Handy–Bessis bounds for the well 0.1x¹² + 0.25x¹⁰ + 8x⁴

A particle on the whole line has H = ½p² + V, with V = 0.1x¹² + 0.25x¹⁰ + 8x⁴ and ħ = m = 1. Bound the lowest level, E₀.

Bounds, including derived ones, are rounded outwards (lower ones down, upper ones up). Widths come from the printed numbers.

The lowest state has no node, so μₜ = ∫xᵗψ dx are the moments of a positive measure. For a test function h, (H − E)h = R with
  R = −0.5h″ + (0.1x¹² + 0.25x¹⁰ + 8x⁴ − E)h.
At E = E₀, ∫Rψ dx = 0. Taking h = xᵗ for even t gives
  0.1μₜ₊₁₂ + 0.25μₜ₊₁₀ + 8μₜ₊₄ − Eμₜ − 0.5t(t − 1)μₜ₋₂ = 0
With μ₀ = 1, in terms of E, μ₂, μ₄, μ₆, μ₈ and μ₁₀,
  μ₁₂ = 10E − 80μ₄ − 2.5μ₁₀
  μ₁₄ = 10 − 25E + 10Eμ₂ + 200μ₄ − 80μ₆ + 6.25μ₁₀
  μ₁₆ = −25 + 62.5E + 60μ₂ − 25Eμ₂ − 500μ₄ + 10Eμ₄ + 200μ₆ − 80μ₈ − 15.625μ₁₀
  μ₁₈ = (1000 − 2500E − 2400μ₂ + 1000Eμ₂ + 22400μ₄ − 400Eμ₄ − 8000μ₆ + 160Eμ₆ + 3200μ₈ − 655μ₁₀)/16
  μ₂₀ = (−5000 − 13100E + 12000μ₂ − 5000Eμ₂ + 92800μ₄ + 2000Eμ₄ + 48960μ₆ − 800Eμ₆ − 16000μ₈ + 320Eμ₈ + 9675μ₁₀)/32

Their Hankel matrix must be positive. For instance,
  μ₈μ₁₂ − μ₁₀² = 10Eμ₈ − μ₁₀² − 2.5μ₁₀μ₈ − 80μ₄μ₈ ≥ 0
  μ₁₀μ₁₄ − μ₁₂² = −100E² + 10μ₁₀ + 25Eμ₁₀ + 1600Eμ₄ + 10Eμ₁₀μ₂ − 200μ₁₀μ₄ − 80μ₁₀μ₆ − 6400μ₄² ≥ 0
Where that fails, some h has R > 0, which the integral above forbids at E₀. At E = 1.1,
  h = x⁴ − 3x² + 2.6
  h″ = 12x² − 6
  R = 0.1x¹⁶ − 0.05x¹⁴ − 0.49x¹² + 0.65x¹⁰ + 8x⁸ − 24x⁶ + 19.7x⁴ − 2.7x² + 0.14
R is positive, with minimum 0.038 at x ≈ ±0.282. As h > 0 too, the local energy E + R/h exceeds E, and E₀ > 1.1 (Barta).
At E = 1.54,
  h = x⁶ − 6x⁴ + 12.3x² − 8.1
  h″ = 30x⁴ − 72x² + 24.6
  R = 0.1x¹⁸ − 0.35x¹⁶ − 0.27x¹⁴ + 2.265x¹² + 5.975x¹⁰ − 48x⁸ + 96.86x⁶ − 70.56x⁴ + 17.058x² + 0.174
R is positive, with minimum 0.17 at x = 0. Here h changes sign at x ≈ ±1.15. Kept only where h < 0, so that hR < 0, the test function is a trial state of energy below E, so E₀ < 1.54.
The table has the best bounds found as more moments are used, each with an exactly checked h. Diagonalization guides the search for E. The interval's width is relative to the first excitation energy, E₁ − E₀ ≈ 3.49.

moments up to | largest parity block | E₀ | width | seconds
x¹² | 4 | ≥ −0.1 | — | 0.02
x¹⁴ | 4 | ≥ −0.1 | — | 0.03
x¹⁶ | 5 | ≥ 1.16 | — | 0.03
x²⁰ | 6 | [1.19, 1.45] | 0.074 | 0.03
x²⁴ | 7 | [1.315, 1.3481] | 0.0095 | 0.04
x²⁸ | 8 | [1.3432, 1.3457] | 7.2×10⁻⁴ | 0.05
x³² | 9 | [1.344119, 1.34445] | 9.5×10⁻⁵ | 0.07
x⁴⁰ | 11 | [1.3441561, 1.34415825] | 6.2×10⁻⁷ | 0.1

Any positive factor may multiply both the measure and the test function, which changes the recursion. With moments up to x²⁰, and factors scaled to the diagonalized state's size:

factor | E₀ | width
exp(−0.7x²) | [1.25, 1.356] | 0.030
exp(−2x²) | [1.3434, 1.367] | 0.0068
exp(−5x²) | [1.300, 1.51] | 0.060
exp(−x⁴) | [1.328, 1.43] | 0.029
exp(−2x⁴) | ≤ 1.59 | —
exp(−6x⁴) | ≤ 2.1 | —

With the factor exp(−2x²),
  R = −0.5h″ + 4xh′ + (0.1x¹² + 0.25x¹⁰ + 8x⁴ − 8x² + 2 − E)h
  0.1μₜ₊₁₂ + 0.25μₜ₊₁₀ + 8μₜ₊₄ − 8μₜ₊₂ + [2(2t + 1) − E]μₜ − 0.5t(t − 1)μₜ₋₂ = 0
At E = 1.25,
  h = x⁶ − 10x⁴ + 23x² + 31
  h′ = 6x⁵ − 40x³ + 46x
  h″ = 30x⁴ − 120x² + 46
  R = 0.1x¹⁸ − 0.75x¹⁶ − 0.2x¹⁴ + 8.85x¹² + 15.75x¹⁰ − 88x⁸ + 288.75x⁶ − 118.5x⁴ + 13.25x² + 0.25
R is positive, with minimum 0.25 at x = 0. Also h > 0, so E₀ > 1.25.
At E = 1.4,
  h = x⁴ − 1.14x² − 1.76
  h′ = 4x³ − 2.28x
  h″ = 12x² − 2.28
  R = 0.1x¹⁶ + 0.136x¹⁴ − 0.461x¹² − 0.44x¹⁰ + 8x⁸ − 17.12x⁶ + 11.64x⁴ − 1.724x² + 0.084
R is positive, with minimum 0.011 at x ≈ ±0.302. Here h changes sign at x ≈ ±1.42, so E₀ < 1.4.

moments up to | E₀ with this factor | width | seconds
x¹² | ≥ 0.005 | — | 0.02
x¹⁴ | [1.12, 2.5] | 0.40 | 0.03
x¹⁶ | [1.12, 1.393] | 0.078 | 0.03
x²⁰ | [1.3434, 1.367] | 0.0068 | 0.04
x²⁴ | [1.3435, 1.34427] | 2.2×10⁻⁴ | 0.05
x²⁸ | [1.34408, 1.344171] | 2.6×10⁻⁵ | 0.05
x³² | [1.3441564, 1.344171] | 4.2×10⁻⁶ | 0.07
x⁴⁰ | [1.34415797, 1.34415813] | 4.6×10⁻⁸ | 0.1

Perturbation theory about the oscillator 8x², whose lowest state is exp(−2x²), multiplies that state by 1 + h₁ + h₂ + …, with
  h₁ = (24136575x² − 20246700x⁴ − 624960x⁶ − 535680x⁸ − 380928x¹⁰ − 81920x¹²)/39321600
Its partial sums, of the terms as rounded, compare with the best bounds on E₀ as follows.

order | energy term | sum | (sum − nearer bound)/(E₁ − E₀)
0 and 1 | ≈ 1.3862 | 1.3862 | 0.012
2 | ≈ −0.0560 | 1.3302 | −0.0040
3 | ≈ 0.1353 | 1.4655 | 0.035
4 | ≈ −3.7315 | −2.2660 | −1.0
5 | ≈ 396.5364 | 394.2704 | 110

Let E* be the lowest level for odd states. With test functions x exp(−2x²) h,
  R = −0.5h″ + (4x − x⁻¹)h′ + (0.1x¹² + 0.25x¹⁰ + 8x⁴ − 8x² + 6 − E)h
  0.1μₜ₊₁₂ + 0.25μₜ₊₁₀ + 8μₜ₊₄ − 8μₜ₊₂ + [2(2t + 3) − E]μₜ − 0.5t(t + 1)μₜ₋₂ = 0
  μ₁₂ = −60 + 10E + 80μ₂ − 80μ₄ − 2.5μ₁₀
  μ₁₄ = 180 − 25E − 340μ₂ + 10Eμ₂ + 280μ₄ − 80μ₆ + 6.25μ₁₀
  μ₁₆ = −450 + 62.5E + 950μ₂ − 25Eμ₂ − 920μ₄ + 10Eμ₄ + 280μ₆ − 80μ₈ − 15.625μ₁₀
At E = 4.65,
  h = x⁶ − 5x⁴ + 4x² + 9.3
  h′ = 6x⁵ − 20x³ + 8x
  h″ = 30x⁴ − 60x² + 8
  R = 0.1x¹⁸ − 0.25x¹⁶ − 0.85x¹⁴ + 1.93x¹² + 10.325x¹⁰ − 48x⁸ + 97.35x⁶ − 65.35x⁴ + 13x² + 0.555
R is positive, with minimum 0.23 at x ≈ ±0.705. Also h > 0, so E* > 4.65.
At E = 4.95,
  h = x⁴ − 0.7x² − 1.9
  h′ = 4x³ − 1.4x
  h″ = 12x² − 1.4
  R = 0.1x¹⁶ + 0.18x¹⁴ − 0.365x¹² − 0.475x¹⁰ + 8x⁸ − 13.6x⁶ + 7.45x⁴ − 1.135x² + 0.105
R is positive, with minimum 0.053 at x ≈ ±0.321. Here h changes sign at x ≈ ±1.33, so E* < 4.95.
Moments up to x⁴⁰ put E* in [4.83423224, 4.8342330], and E* − E₀ in [3.49007411, 3.49007503].